The 4pπ level of BH⁵⁺ at R = 4 bohr

An electron in ℝ³ has H = −½Δ − 5/r_A − 1/r_B in atomic units, with A and B fixed 4 apart. In ξ = (r_A+r_B)/4 and η = (r_B−r_A)/4, 4pπ has axial angular momentum m = 1, 2 nodes in ξ and no node in η. We enclose the 4pπ eigenvalue E.

Bounds are rounded outwards (lower ones down, upper ones up). Gaps and percentages come from the printed numbers, unless stated otherwise.

At R = 0 the level is the 4p state of charge 6, at −9/8. At large R, 4pπ becomes A's n = 4 parabolic state with n₁ = 2, n₂ = 0, at −25/32.

With E = −(1/8)p², 2r_Ar_B(H−E) splits into
X = −∂(ξ²−1)∂ + 1/(ξ²−1) + p²(ξ²−1) − 24ξ on ξ > 1 and Y = −∂(1−η²)∂ + 1/(1−η²) + p²(1−η²) − 16η on |η| < 1.
Let α be X's third eigenvalue, and β Y's lowest. Both grow with p, and they cancel at the p of 4pπ. So any p and λ with α ≥ λ ≥ −β prove E ≥ −(1/8)p², and the reverse inequalities prove the reverse.

For a lower bound take p = 2.74 and λ = 1.6, and put ν = 24/2p = 600/137 and x = 5.48(ξ−1). Expand in Laguerre functions, f = √x e^(−x/2) Σ cₖLₖ⁽¹⁾(x), whose squared norms go as the binomials C(k+1,1). X is the diagonal 10.96(k+1) − ν(ν−1) − 24, plus D†D with D = x d/dx + x/2 − 463/137, minus 2.74/(x+10.96). D†D is a sum of squares that link neighbouring k. The last term is −1/4 plus more squares, since f²x/(x+10.96) is the minimum of (f−d)² + xd²/10.96 over a second series d with coefficients dₖ. Dropping the squares that reach k ≥ 4 can only lower X − 1.6. It leaves a diagonal tail ≥ 14.1 and this form, exact in the proof and rounded here:
−29.69c₀² − 37.46c₁² − 23.31c₂² + 12.76c₃² + (2.880c₀ + 2c₁)² + 2(1.880c₁ + 3c₂)² + 3(0.8796c₂ + 4c₃)² + 0.25(c₀ − d₀)² + 0.5(c₁ − d₁)² + 0.75(c₂ − d₂)² + (c₃ − d₃)² + 0.04562(d₀ − d₁)² + 0.1369(d₁ − d₂)² + 0.2737(d₂ − d₃)².
Gaussian elimination, here and below on the exact form, gives the pivots 0.296 (d₀), −21.4 (c₀), 0.676 (d₁), −24.7 (c₁), 1.13 (d₂), 2.34 (c₂), 1.19 (d₃), 14.1 (c₃). Each negative one counts an eigenvalue under λ, and with 2 negative pivots, α ≥ 1.6.

On series Σ (2l+1)uₗPₗ⁽¹⁾(η) of associated Legendre functions, Y + 1.6 has the form Σ C(l+1,2)[(2l+1)(l²+l−14.4)uₗ² + 16(l+2)(uₗ−uₗ₊₁)² + 7.5076(l+2)(l+3)(uₗ−uₗ₊₂)²/(2l+3)]. Dropping the squares that reach l ≥ 7 leaves a tail ≥ 41.6 and this symmetric 6×6 band matrix:
l | diagonal | to l+1 | to l+2 | pivot
1 | 28.82 | −48 | −18.02 | 28.8
2 | 178.4 | −192 | −64.35 | 98.4
3 | 739.4 | −480 | −150.2 | 227
4 | 2295 | −960 | −286.7 | 533
5 | 5364 | −1680 | – | 1725
6 | 9501 | – | – | 5955
With no negative pivot, β ≥ −1.6 and E ≥ −(1/8)(2.74)² ≥ −0.939.

For an upper bound keep every square, but set the coefficients with k ≥ 4 or l ≥ 7 to zero, which can only raise α and β. At p = 2.72, λ = 1.5 and ν = 75/17, X − 1.5 gives
−29.92c₀² − 38.08c₁² − 24.49c₂² + 10.87c₃² + (2.912c₀ + 2c₁)² + 2(1.912c₁ + 3c₂)² + 3(0.9118c₂ + 4c₃)² + 4(−0.08824c₃)² + 0.25(c₀ − d₀)² + 0.5(c₁ − d₁)² + 0.75(c₂ − d₂)² + (c₃ − d₃)² + 0.04596(d₀ − d₁)² + 0.1379(d₁ − d₂)² + 0.2757(d₂ − d₃)² + 0.4596d₃²,
with pivots 0.296 (d₀), −21.4 (c₀), 0.677 (d₁), −25.1 (c₁), 1.14 (d₂), 1.45 (c₂), 1.64 (d₃), −23.0 (c₃), so α < 1.5. Y + 1.5 gives Σ C(l+1,2)[(2l+1)(l²+l−14.5)uₗ² + 16(l+2)(uₗ−uₗ₊₁)² + 7.3984(l+2)(l+3)(uₗ−uₗ₊₂)²/(2l+3)], which is about −625 at (u₁, u₂, u₃, u₄, u₅, u₆) = (50, 26, 10, 3, 1, 0). So β < −1.5 and E < −0.924.

Keeping N Laguerre and L Legendre terms, and tuning p, gives these bounds on E. The spreads are the distances between the two bounds on α, and on β, at the true p.
N | L | α spread | β spread | lower | upper | gap/(−E) | time
0 | 0 | – | – | −1.78 | none | – | 5 ms
4 | 2 | 0.0004 | 13 | −1.30 | −0.83 | 50% | 9 ms
4 | 4 | 0.0004 | 2 | −0.987 | −0.926 | 6.5% | 8 ms
4 | 6 | 0.0004 | 0.02 | −0.93212 | −0.93136 | 0.082% | 7 ms
4 | 8 | 0.0004 | 8×10⁻⁵ | −0.931427 | −0.931412 | 0.0016% | 8 ms
5 | 10 | 8×10⁻⁶ | 1×10⁻⁷ | −0.93141929 | −0.93141904 | 2.7×10⁻⁵% | 9 ms
6 | 10 | 3×10⁻⁷ | 1×10⁻⁷ | −0.931419174 | −0.931419160 | 1.5×10⁻⁶% | 10 ms
The first row, with no squares, solves 12p + 12/p − 144/p² = 38.25. With long cuts but one whole group of squares omitted, the bound is −1.16 without D†D (25% too low), −1.14 without 16(1−η) (22% too low), −1.07 without p²(1−η²) (15% too low) and −0.9335 without the differences of the dₖ (0.22% too low).

Uncertified, the eigenfunctions of X and Y for 4pπ have ⟨ξ⟩ = 1.992, ⟨ξ²⟩ = 4.727, ⟨η⟩ = 0.716 and ⟨η²⟩ = 0.551. So ⟨1/r_A⟩ = (1/2)(1.992 + 0.716)/(4.727 − 0.551) = 0.324, ⟨1/r_B⟩ = (1/2)(1.992 − 0.716)/(4.727 − 0.551) = 0.153. Their unrounded values give ⟨−½Δ⟩ = 0.843 and, by the virial theorem, dE/dR = 0.022.

Changing B's charge at R = 4, cuts that reach a gap of 0.01% before rounding give:
Z_B | p | N | L | E
0 | 2.5 | 5 | 7 | [−0.78131, −0.78124]
0.25 | 2.6 | 5 | 7 | [−0.81838, −0.81831]
0.5 | 2.6 | 5 | 7 | [−0.85576, −0.85569]
0.75 | 2.7 | 4 | 7 | [−0.89347, −0.89338]
1 | 2.7 | 4 | 7 | [−0.93148, −0.93141]
1.25 | 2.8 | 4 | 7 | [−0.96980, −0.96975]
1.5 | 2.8 | 4 | 7 | [−1.0085, −1.0083]